Two qubits, and one mode with transverse coupling

With Pauli matrices X, Y, Z and an untruncated oscillator a, in units of a's quantum,
H = 0.5(Z₁ + Z₂) + a†a + 0.4(X₁ − X₂)(a + a†).
Bound the ground energy E from below, by sums of squares and by constraints on the ground state's moments.

Bounds are rounded outwards (lower ones down, upper ones up). Gaps and percentages come from the printed numbers, unless stated otherwise.

H is real and commutes with Z₁Z₂(−1)^(a†a) and the relabelling (2 → 1, 1 → 2, a → −a). A Ritz state with up to 8 quanta gives E ≤ −1.20984254, which is S ≈ 0.210 below the uncoupled level at −1.000. Dropping the square A†A with A = 0.4(X₁ − X₂) + a leaves −0.32 + 0.5(Z₁ + Z₂) + 0.32X₁X₂, so E ≥ −1.3700, a gap of 0.76 S.

Any other squares A†A may be dropped too, if what remains acts on the qubits alone. Letting A combine a, a† and qubit operators of the same symmetry gives −1.2189, closing 94% of that gap. Further terms in A, the best pair first, with the runners-up in brackets:
X₁X₂a and X₁X₂a†: −1.21066, 99% closed (in their place, the pair with Z₁Z₂a would reach about −1.21250 and that with Y₁Y₂a −1.21364).
Y₁Y₂a and Y₁Y₂a†: −1.21008, 99.9% closed (in their place, the pair with Z₁Z₂a would reach about −1.21008 and that with (Z₁a + Z₂a) −1.21066).

Pruned and rounded, such a certificate is H = R + Σ Qᵢⱼvᵢ†vⱼ, with Q positive semidefinite and given by its lower triangle:
v = (X₁ − X₂, i(Y₁ − Y₂), X₁Z₂ − Z₁X₂, a, a†),
Q = [0.218; −0.139, 0.114; 0.023, −0.027, 0.01; 0.306, −0.089, −0.025, 0.923; 0.094, −0.089, 0.025, 0, 0.077].
Expanding reproduces H's terms with oscillators, here up to adjoints and relabelling:
X₁a: 0.306 + 0.094 = 0.4
a†a: 0.923 + 0.077 = 1
iY₁a: 0.089 − 0.089 = 0
X₁Z₂a: −0.025 + 0.025 = 0
What remains is R = −0.761 + 0.176(Z₁ + Z₂) + 0.328X₁X₂ + 0.248Y₁Y₂ − 0.108Z₁Z₂, whose lowest eigenvalue gives E ≥ −1.23. This short version closes 87% of the first gap.

Allowing every A that is linear in the oscillator is the same as minimizing ⟨H⟩ over moments of degree 2 with all ⟨A†A⟩ ≥ 0, and gives −1.209918. An eigenstate also has ⟨[H, O]⟩ = 0, which that optimum violates. For example, with shares from unrounded bounds:
[H, X₁a] = −0.4 + 0.4X₁X₂ − X₁a + iY₁a has the mean 5.1e-4. Imposed alone, it closes under 1% of what is left.
[H, X₁X₂a²] = 0.8(X₁a − X₂a) − 2X₁X₂a² + i(X₁Y₂a² + Y₁X₂a²) has the mean 0.0010. Imposed alone, it closes under 1% of what is left.
[H, iY₁Z₂a] = −0.4(Y₁Y₂ + Z₁Z₂) + X₁Z₂a − iY₁Z₂a − 0.8(Y₁Y₂a² + Y₁Y₂a†a + Z₁Z₂a² + Z₁Z₂a†a) has the mean 5.1e-4. Imposed alone, it closes under 1% of what is left.
A ground state has ⟨O†[H, O]⟩ ≥ 0 as well, since O cannot lower its energy. One case limits the fourth moment:
O = a²: ⟨0.8(X₁a†²a − X₂a†²a) + 2a†²a²⟩ ≤ 0.

In the table O runs over the products whose commutator fits the degree, and ⟨Oᵢ†[H, Oⱼ]⟩ is a positive matrix.
constraints | moments | lower bound | gap/S | time
degree 2: squares | 19 | −1.209918 | 3.6e-4 | 10 ms
and [H, O] | 19 | −1.209892 | 2.4e-4 | 10 ms
and O†[H, O] | 19 | −1.209892 | 2.4e-4 | 40 ms
degree 4: squares alone | 44 | −1.209918 | 3.6e-4 | 40 ms
and O†[H, O] for O = a² | 44 | −1.2098481 | 2.6e-5 | 30 ms
and [H, O] | 44 | −1.2098455 | 1.4e-5 | 30 ms
and O†[H, O] | 44 | −1.20984258* | 1.9e-7 | 90 ms
*Proved, but the solver was too inaccurate to tell whether these constraints give more.
Squares of degree 4 alone gain nothing, as their quartic terms cannot cancel. The solver's residuals are bounded with the ground state's ‖aᵏψ‖ ≤ 0.8ᵏ, which follows from taking those powers for O. Maximizing ⟨H⟩ under the last row's constraints gives E ≤ −1.2098425 with no trial state.

With ⟨H⟩ held below the Ritz bound, the sixth row encloses these moments of the equal mixture of ground states:
moment | first row's optimum (uncertified) | proved
⟨Z₁⟩ | −0.852 | [−0.8521, −0.8520]
⟨X₁a⟩ | −0.341 | [−0.3411, −0.3410]
⟨a²⟩ | 0.273 | [0.2728, 0.2729]
⟨a†a⟩ | 0.188 | [0.1878, 0.1879]